Bounds on the charge dispersion of a superconducting island with Josephson energy −12 cos φ − 4 cos 3φ

A superconducting island has H = 4(n − g)² + V in units of its charging energy e²/2C, with V = −12 cos φ − 4 cos 3φ. The phase φ has period 2π, and n = −i d/dφ counts Cooper pairs, with no cut-off. The offset charge is g. V has a local minimum of −16.0 at φ = 0; a local maximum of 16.0 at φ = π. Bound the charge dispersion, Δ, which is the ground energy at g = ½ minus that at g = 0.

Bounds, including derived ones, are rounded outwards (lower ones down, upper ones up). Percentages and the relative width of Δ's interval come from the printed numbers, and keep two significant digits.

Gauging g away makes ψ periodic at g = 0 and antiperiodic at g = ½. Let E₀ be the lowest periodic level, and E₊ and E₋ the lowest even and odd antiperiodic ones, so that Δ = min(E₊, E₋) − E₀. In z = cos φ, V = −16z³. Each of these states has the sign of a known function G, so μₜ = ∫zᵗ Gψ dφ are moments of a positive measure (Handy and Bessis). Write (H − E)Gh = GR, with primes for d/dz. Then ∫GRψ = 0 for h = zᵗ is their recursion, and their Hankel minors are nonnegative.
For E₀, with G = 1 and μ₀ = 1:
  R = (4z² − 4)h″ + 4zh′ + (−16z³ − E)h
  −16μₜ₊₃ + [4t² − E]μₜ − 4t(t − 1)μₜ₋₂ = 0
  μ₃ = −0.0625E
  μ₄ = (4μ₁ − Eμ₁)/16
  μ₅ = (−8 + 16μ₂ − Eμ₂)/16
  μ₂μ₄ − μ₃² = (−E² + 64μ₁μ₂ − 16Eμ₁μ₂)/256 ≥ 0
For E₊, with G = cos(φ/2) and μ₀ = 1:
  R = (4z² − 4)h″ + (8z − 4)h′ + (−16z³ + 1 − E)h
  −16μₜ₊₃ + [(2t + 1)² − E]μₜ − 4tμₜ₋₁ − 4t(t − 1)μₜ₋₂ = 0
  μ₃ = (1 − E)/16
  μ₄ = (−4 + 9μ₁ − Eμ₁)/16
  μ₅ = (−8 − 8μ₁ + 25μ₂ − Eμ₂)/16
  μ₂μ₄ − μ₃² = (−1 + 2E − E² − 64μ₂ + 144μ₁μ₂ − 16Eμ₁μ₂)/256 ≥ 0
For E₋, with G = sin(φ/2) and μ₀ = 1:
  R = (4z² − 4)h″ + (8z + 4)h′ + (−16z³ + 1 − E)h
  −16μₜ₊₃ + [(2t + 1)² − E]μₜ + 4tμₜ₋₁ − 4t(t − 1)μₜ₋₂ = 0
  μ₃ = (1 − E)/16
  μ₄ = (4 + 9μ₁ − Eμ₁)/16
  μ₅ = (−8 + 8μ₁ + 25μ₂ − Eμ₂)/16
  μ₂μ₄ − μ₃² = (−1 + 2E − E² + 64μ₂ + 144μ₁μ₂ − 16Eμ₁μ₂)/256 ≥ 0

An h with R > 0 contradicts this, and so excludes E. For G = 1 and E = −7.9,
  h = −z⁵ − z⁴ − z³ − 2z² − 3.2z − 1.6
  h′ = −5z⁴ − 4z³ − 3z² − 4z − 3.2
  h″ = −20z³ − 12z² − 6z − 4
  R = 16z⁸ + 16z⁷ + 16z⁶ − 75.9z⁵ − 20.7z⁴ + 61.7z³ + 0.2z² − 14.08z + 3.36
R is positive for −1 < z < 1, with minimum 0.43 at z ≈ 0.876. Here h changes sign at z ≈ −0.740. Kept only where h < 0, so that hR < 0, the test function is a trial state of energy below E, so E₀ < −7.9.
For G = cos(φ/2) and E = −9.6,
  h = z³ + z² + 1.6
  h′ = 3z² + 2z
  h″ = 6z + 2
  R = −16z⁶ − 16z⁵ + 33z³ + 22.6z² − 32z + 8.96
R is positive for −1 < z < 1. As h > 0 too, the local energy E + R/h exceeds E, and E₊ > −9.6 (Barta).
The table has the best bounds found as more moments are used, each with an exactly checked h. Diagonalization guides the search for E.

moments up to | E₀ | E₊ | E₋ | Δ | seconds
z⁴ | [−14.2, 0.5] | [−13.4, −0.9] | [−9.5, 4.7] | ≤ 13.3 | 0.08
z⁶ | [−9.7, −6.0] | [−9.2, −7.1] | [−0.5, 4.1] | ≤ 2.6 | 0.07
z⁸ | [−8.33, −7.99] | [−8.26, −8.07] | [2.14, 2.50] | ≤ 0.26 | 0.08
z¹⁰ | [−8.174, −8.153] | [−8.1647, −8.1556] | [2.352, 2.371] | ≤ 0.0184 | 0.09
z¹² | [−8.16348, −8.16261] | [−8.15997, −8.15961] | [2.3624, 2.36351] | [0.00264, 0.00387] | 0.1
z¹⁶ | [−8.16304225, −8.16304162] | [−8.15977975, −8.15977952] | [2.36302464, 2.36302520] | [0.00326187, 0.00326273] | 0.2

The last interval for Δ has a width of 2.6×10⁻⁴ times its midpoint. At g = ½ the ground state is even about φ = 0 in this gauge, and the first excitation energy lies in [10.52280416, 10.52280495].

The same method gives Δ as the capacitance is scaled, with V and the unit of energy kept. The factor 3 was not tried, as diagonalization gives too small a Δ there. The semiclassical estimate is 2ω exp(−S)/√(eπ), where ω is a well's harmonic quantum and S the action under the barrier at ω/2 above the minimum.

factor | Δ | ω | S | estimate | against the nearer bound
0.5 | [0.086583, 0.086658] | 27.71 | 3.583 | 0.527 | 510% above
1 | [0.00326187, 0.00326273] | 19.60 | 7.182 | 0.0102 | 210% above
2 | [0.0000265870, 0.0000265920] | 13.86 | 12.049 | 5.55×10⁻⁵ | 110% above